Local energies of the XY Kondo necklace

Each cell n ∈ ℤ has two spins ½, with Pauli matrices (Xₙ, Yₙ, Zₙ) and (X′ₙ, Y′ₙ, Z′ₙ), and

H = Σₙ [XₙXₙ₊₁ + YₙYₙ₊₁ − 1.5 (XₙX′ₙ + YₙY′ₙ + ZₙZ′ₙ)].

Bound the ground-state energy per cell, e, by Barta's inequality with Jastrow functions.

Bounds are rounded outwards (lower ones down, upper ones and ⟨H⟩ up), but a fraction's decimal after ≈ is rounded to the nearest. Gaps come from the printed bounds.

Turning sites 1, 1′, 3, 3′, … by π about z leaves no positive off-diagonal element. The ground state is then nonnegative, so for any ψ > 0, e is an average of the local energy Hψ/ψ per cell over configurations, and at least its minimum. A pattern lists the sites in the order 1, 1′, 2, … and repeats.

For ψ = 1 the local energy is −1.5 on ↑↑, −3.5 on ↑↑↓↑ and −17/6 on ↑↑↑↑↓↑, and a search of all patterns finds nothing lower than −3.5.

For ψ = Πₙ u^((1/2) ZₙZ′ₙ) v^((1/2) ZₙZₙ₊₁), lowering Zₙ and raising Zₙ₊₁ multiplies ψ by u^(−Z′ₙ + Z′ₙ₊₁) v^(−Zₙ₋₁ + Zₙ₊₂); lowering Zₙ and raising Z′ₙ, by v^(−Zₙ₋₁ − Zₙ₊₁) (with the values before the move).

pattern | local energy | at u = 15/14, v = 9/10
↑↑ | −1.5 | −1.5000
↑↓ | 1.5 − 3v⁻² | −2.2037
↑↑↑↓ | −1.5v⁻² | −1.8519
↑↑↓↑ | −3.5v² | −2.8350
↑↑↓↓ | −1.5 − 2u⁻²v² | −2.9112
↑↓↓↑ | 1.5 − 3v² − 2u²v² | −2.7897
↑↓↑↓↓↑ | −0.5 − v² − (4/3)u² | −2.8406
↑↑↑↓↓↑↓↑ | −1.5 − 0.5(v⁻² + u²v⁻²) | −2.8259
↑↓↑↓↓↑↓↑ | −1.5 − u²v⁻² | −2.9172

Each piece of the local energy depends on at most seven consecutive spins, so a configuration is a path through overlapping words, and the lowest is a cycle. The table shows a few, including the lowest from a search of them all, the pattern ↑↓↑↓↓↑↓↑, so e ≥ −2573/882 ≈ −2.9172.

A matrix-product state of bond dimension 32 gives e ≤ −2.654. Each row below optimizes one factor for every product of z components of its type and of even degree. Distances count places in the order above. The factors printed above were simplified, so a row of the same type can do better. A gap is the distance to −2.654 as a fraction of |e| ≈ 2.654.

products | factors | e ≥ | gap | some lowest patterns | ⟨H⟩ in ψ | time
pairs, distance ≤ 1 | 2 | −3.5 | 32% | ↑↑↓↑ | −2.49999 | 0.01 s
pairs, distance ≤ 2 | 4 | −2.880 | 8.5% | ↑↑↓↑, ↑↑↓↓, ↑↓↓↑ | −2.575 | 0.02 s
pairs, distance ≤ 3 | 6 | −2.819 | 6.2% | ↑↑↓↓, ↑↓↓↑, ↑↑↓↑↓↑ | −2.595 | 0.03 s
pairs, distance ≤ 4 | 8 | −2.753 | 3.7% | ↑↑↓↓, ↑↓↓↑, ↑↑↓↑↓↑ | −2.614 | 0.05 s
pairs, distance ≤ 5 | 10 | −2.744 | 3.4% | ↑↑↑↑↓↓↓↓ | −2.605 | 0.2 s
pairs, distance ≤ 6 | 12 | −2.722 | 2.6% | ↓↑, ↑↑↓↓, ↑↓↓↑ | not computed | 0.8 s
degree ≤ 4, distance ≤ 3 | 8 | −2.818 | 6.2% | ↑↑↓↓, ↑↓↓↑, ↑↑↓↑↓↑ | −2.596 | 0.05 s
degree ≤ 4, distance ≤ 4 | 16 | −2.741 | 3.3% | ↑↑↓↓, ↑↓↓↑, ↑↑↑↑↓↓↓↓ | −2.616 | 0.2 s

So local energies and that state give −2.722 ≤ e ≤ −2.654. The lower bound comes from the optimized factors of the row “pairs, distance ≤ 6”, by a separate certificate that is not printed. For comparison, locally translation-invariant density matrices on eight spins give e ≥ −2.707 (0.7 s), a gap of 0.053, which is 1.3 times narrower than the 0.068 of local energies. Altogether, with those density matrices, −2.707 ≤ e ≤ −2.654.